Driven Jaynes–Cummings model: third level of a sector

A doublet (σz = ±1, σ₊ = σ₋† = |↑⟩⟨↓|) couples to an untruncated oscillator a. In units of a's quantum,
H = a†a + 0.25σz + 0.2(aσ₊ + a†σ₋) + 1.5(σ₊ + σ₋).
Enclose the third-lowest eigenvalue E among the states that H connects to |0,↓⟩ (no quanta).

Bounds, which may include a small safety margin, are rounded outwards (lower ones down, upper ones up). Gaps come from the printed numbers.

aσ₊ annihilates |0,↓⟩, and σ₊ and a†σ₋ alternately generate |0,↓⟩, |0,↑⟩, |1,↓⟩, |1,↑⟩, |2,↓⟩, …. In this chain d(n) = ⟨n|H|n⟩ and β(n) = ⟨n−1|H|n⟩², counting sites from 0.
|j,↓⟩: d(2j) = j − 0.25, β(2j) = 0.04j.
|j,↑⟩: d(2j+1) = j + 0.25, β(2j+1) = 2.25.
Thus d = −0.25, 0.25, 0.75, 1.25, 1.75, 2.25, 2.75, 3.25, … and β = 0, 2.25, 0.04, 2.25, 0.08, 2.25, 0.12, 2.25, ….

For any weight q > 0, a link can lower the energy by at most qψ(n)² + (β/q)ψ(n−1)², by a completed square. So H ≥ diag R, with R(n) = d(n) − q(n) − β(n+1)/q(n+1) and q(0) = 0. For the tail, q(2j) = 0.25j and q(2j+1) = 1.5 give
R(2j) = j − 0.25 − 0.25j − 1.5 = 0.75j − 1.75,
R(2j+1) = j + 0.25 − 1.5 − 0.16 = j − 1.41.
Beyond site 8, R(n) ≥ R(10) = 2 ≥ x = 0.45, so there the pivots of H − x, eliminated inwards by p(n) = d(n) − x − β(n+1)/p(n+1), are at least q(n). From q(9) = 1.5, rounding down:
p(8): 3.3 − 2.25/1.5 → 1.8
p(7): 2.8 − 0.16/1.8 → 2.711
p(6): 2.3 − 2.25/2.711 → 1.47
p(5): 1.8 − 0.12/1.47 → 1.718
p(4): 1.3 − 2.25/1.718 → −0.01
p(3): 0.8 + 0.08/0.01 → 8.8
p(2): 0.3 − 2.25/8.8 → 0.044
p(1): −0.2 − 0.04/0.044 → −1.11
p(0): −0.7 + 2.25/1.11 → 1.327
With two negative pivots, Sylvester's law of inertia allows at most two levels below x, so E ≥ 0.45.

Cutting the chain after site 8 can only raise each level (Ritz). At x = 0.452, rounding up:
p(8): 3.298 → 3.298
p(7): 2.798 − 0.16/3.298 → 2.75
p(6): 2.298 − 2.25/2.75 → 1.48
p(5): 1.798 − 0.12/1.48 → 1.717
p(4): 1.298 − 2.25/1.717 → −0.012
p(3): 0.798 + 0.08/0.012 → 7.465
p(2): 0.298 − 2.25/7.465 → −0.003
p(1): −0.202 + 0.04/0.003 → 13.132
p(0): −0.702 − 2.25/13.132 → −0.873
Three are negative, so E < 0.452.

Likewise, with more digits and enough sites to converge, for levels 1 to 4:
level | uncoupled | lower | upper
1 | −0.25 | −1.5322 | −1.5321
2 | 0.25 | −0.5404 | −0.5403
3 | 0.75 | 0.4512 | 0.4513
4 | 1.25 | 1.4423 | 1.4424
Levels 3 and 4 stay at least 0.991 apart.

Levels 2 to 4 have the mean spacing D ≈ 0.991. Each row is a separate certificate, whose pivots keep more digits than the worked ones.
last site kept | lower (pivots) | upper (chain cut there) | gap/D | time
2 | −0.41 (tail) | 1.56 | 2.0 | 4 ms
3 | −0.25 (tail) | 1.52 | 1.8 | 4 ms
5 | 0.417 | 0.485 | 0.069 | 3 ms
7 | 0.4505 | 0.4517 | 0.0012 | 4 ms
9 | 0.4512585 | 0.4512624 | 3.9e-6 | 3 ms
11 | 0.4512611623 | 0.4512611677 | 5.4e-9 | 4 ms
(tail): set by the least R further out.

The uncertified eigenvector's largest weights are 53.6% on |2,↓⟩, 40.9% on |2,↑⟩ and 2.4% on |1,↓⟩, with ⟨a†a⟩ ≈ 2.00 and ⟨σz⟩ ≈ −0.166.